A donor in a prolate valley and a magnetic field

The masses along x, y and z are 1, 1 and 10. In effective atomic units H = ½(p_x + A_x)² + ½(p_y + A_y)² + 0.05p_z² − 1/r, with A = ½(−y, x, 0) for a field B = 1. Enclose E, the lowest level with L_z = m = 0 and even parity under z → −z, in the 3D continuum.

Bounds are rounded outwards (lower ones down, upper ones up). Gaps and percentages come from the printed numbers.

Without the attraction the spectrum starts at E₀ = 0.5, the lowest Landau level.

Lowering every inverse mass to 0.1 and dropping the harmonic term leaves a Coulomb level with n = 1, so E ≥ −1/(2·0.1·1²) ≥ −5.000. The kinetic energy contains 0.05(p_x² + p_y² + p_z²) and 0.45(p_x² + p_y²). Each can take part of the charge, as a Coulomb problem in 3 and 2 dimensions with n ≥ 1 and 1/2. Shares in the ratio 0.1 : 0.225 give E ≥ −1/0.65 ≥ −1.539. From above, the trial function e^(−λr) with nℓ = 1s has ⟨H⟩ = 0.35λ² − λ + 0.25/λ², and λ = 1.6 gives E ≤ −0.606.

To prove E ≥ ε, show that H − ε has no negative eigenvalue. For a share t of the kinetic energy, write H − ε = [t(p² + λ²)/2 − 1/r] + W. The bracket is diagonal in the Sturmians, which are Coulomb functions with the common exponent λ and ⟨1/r⟩ = 1. Its entries are tλn − 1, with n = radial nodes + ℓ + 1, so only the first few are negative. W is a sum of squares ‖Xψ‖². Projecting each Xψ on a few Sturmians can only lower it, and leaves a finite matrix (Bazley–Fox).

Take t = 0.1, λ = 5.9 and ε = −1.291, so that W = 0.45|p_x − ip_y − ½i(x − iy)|² + 0.0125(x² + y²) + 0.0005 in this sector, where |X|² means X†X. Drop the last term, which is positive. Let c₁ to c₈ be ψ's coefficients on (nℓ) = 1s, 2s, 3s, 3d, 4s, 4d, 5s, 5d. The bracket is nonnegative on all others, and on these it gives
  −0.41c₁² + 0.18c₂² + 0.77c₃² + 0.77c₄² + 1.36c₅² + 1.36c₆² + 1.95c₇² + 1.95c₈².
Projected on n ≤ 3, the term in |p_x − ip_y − ½i(x − iy)|² adds
  1.518(c₁ + 0.5288c₂ − 0.5902c₃ + 0.8540c₄ − 0.3753c₅ + 0.3603c₆ + 0.01124c₇ − 0.009401c₈)²
  + 1.555(c₂ + 0.1190c₃ − 0.04907c₄ − 0.8371c₅ + 0.8048c₆ + 0.02411c₇ − 0.02017c₈)².
The term in x² + y² adds
  1.217e-4(c₁ − 2.121c₂ + 1.732c₃ − 1.225c₄ − 0.5000c₅ + 0.5000c₆)²
  + 3.043e-4(c₂ − 2.449c₃ + 0.6928c₄ + 2.121c₅ − 1.273c₆ − 0.6325c₇ + 0.5292c₈)².
The sum has the diagonal 1.11, 2.16, 1.32, 1.88, 2.66, 2.56, 1.95, 1.95. Eliminating c₈ down to c₁ gives the pivots 1.95, 1.95, 2.56, 2.05, 1.79, 1.00, 0.841, 0.015. With no negative pivots, E ≥ −1.291.

Now every square is projected on n ≤ N + 1 and ℓ ≤ max ℓ + 1. The upper bound is Rayleigh–Ritz's on n ≤ N, with its own λ, and both are checked in interval arithmetic.
N | max ℓ | functions | λ | t | lower | upper | gap/binding | seconds, given λ
1 | 0 | 1 | 6 | 0.096 | −1.29 | −0.60 | 0.52 | 0.09
2 | 1 | 2 | 5.5 | 0.099 | −1.27 | −0.61 | 0.50 | 0.09
3 | 2 | 4 | 5.5 | 0.089 | −0.900 | −0.765 | 0.10 | 0.1
5 | 4 | 9 | 5.5 | 0.085 | −0.843 | −0.807 | 0.027 | 0.09
7 | 6 | 16 | 5.5 | 0.085 | −0.8305 | −0.8180 | 0.0094 | 0.1
10 | 9 | 30 | 5.5 | 0.084 | −0.8261 | −0.8222 | 0.0029 | 0.1
14 | 13 | 56 | 8 | 0.04 | −0.82403 | −0.82319 | 6.3e-4 | 0.1
20 | 17 | 108 | 10 | 0.026 | −0.82356 | −0.823382 | 1.3e-4 | 0.1
28 | 21 | 198 | 15 | 0.011 | −0.823446 | −0.8233978 | 3.6e-5 | 0.2
40 | 27 | 378 | 20 | 0.0066 | −0.823412 | −0.8234000 | 9.1e-6 | 0.5
55 | 35 | 684 | 25 | 0.0042 | −0.8234035 | −0.8234002 | 2.5e-6 | 3
The binding energy obeys 1.3234002 ≤ E₀ − E ≤ 1.3234035, and relative gaps use its lower end. The earlier lower bounds fall short of the best upper one by 316% (heaviest mass), 54% (split charge) and 35% (the worked projection).

At N = 28 and ε = −0.823446, W = 0.4945|p_x − ip_y − ½i(x − iy)|² + 0.001375(x² + y²) + 0.0445p_z² + 0.080446. Without the term in |p_x − ip_y − ½i(x − iy)|², the bound is −19; without x² + y², the bound is −0.8245; without p_z², the bound is −1.25.

Keeping only the lowest angular momenta, at N = 28 and the same λ, with t searched afresh:
max ℓ | its weight in ψ at N = 55 (uncertified) | lower | upper
0 | 0.8470 | −1.54 | −0.61
2 | 0.1313 | −0.889 | −0.770
4 | 0.0184 | −0.834 | −0.811
6 | 0.0028 | −0.8253 | −0.8207
8 | 4.5e-4 | −0.82379 | −0.82283

The best Ritz function's moments (uncertified), with the first trial's in brackets, are ⟨1/r⟩ ≈ 2.00 (1.60), ⟨x² + y²⟩ ≈ 0.701 (0.781), ⟨z²⟩ ≈ 0.0712 (0.391), ⟨p_x² + p_y²⟩ ≈ 1.76 (1.71) and ⟨p_z²⟩ ≈ 4.17 (0.853).

Varying B:
B | E₀ | binding at least | at most
0.3 | 0.15 | 1.0621 | 1.0622
0.7 | 0.35 | 1.2204 | 1.2205
1 | 0.5 | 1.3234 | 1.3235
1.4 | 0.7 | 1.4452 | 1.4453

The sector's lowest level of H + gp_z² is concave in g, and its slope is the mean ⟨p_z²⟩. So the chords between lower bounds at ±g and E ≤ −0.8234002 enclose that mean.
g | lower at g | lower at −g | mean ≥ | ≤
0.01 | −0.7852074 | −0.8695697 | 3.81 | 4.62
0.002 | −0.8152205 | −0.8318994 | 4.08 | 4.25
0.0002 | −0.8225713 | −0.8242384 | 4.144 | 4.191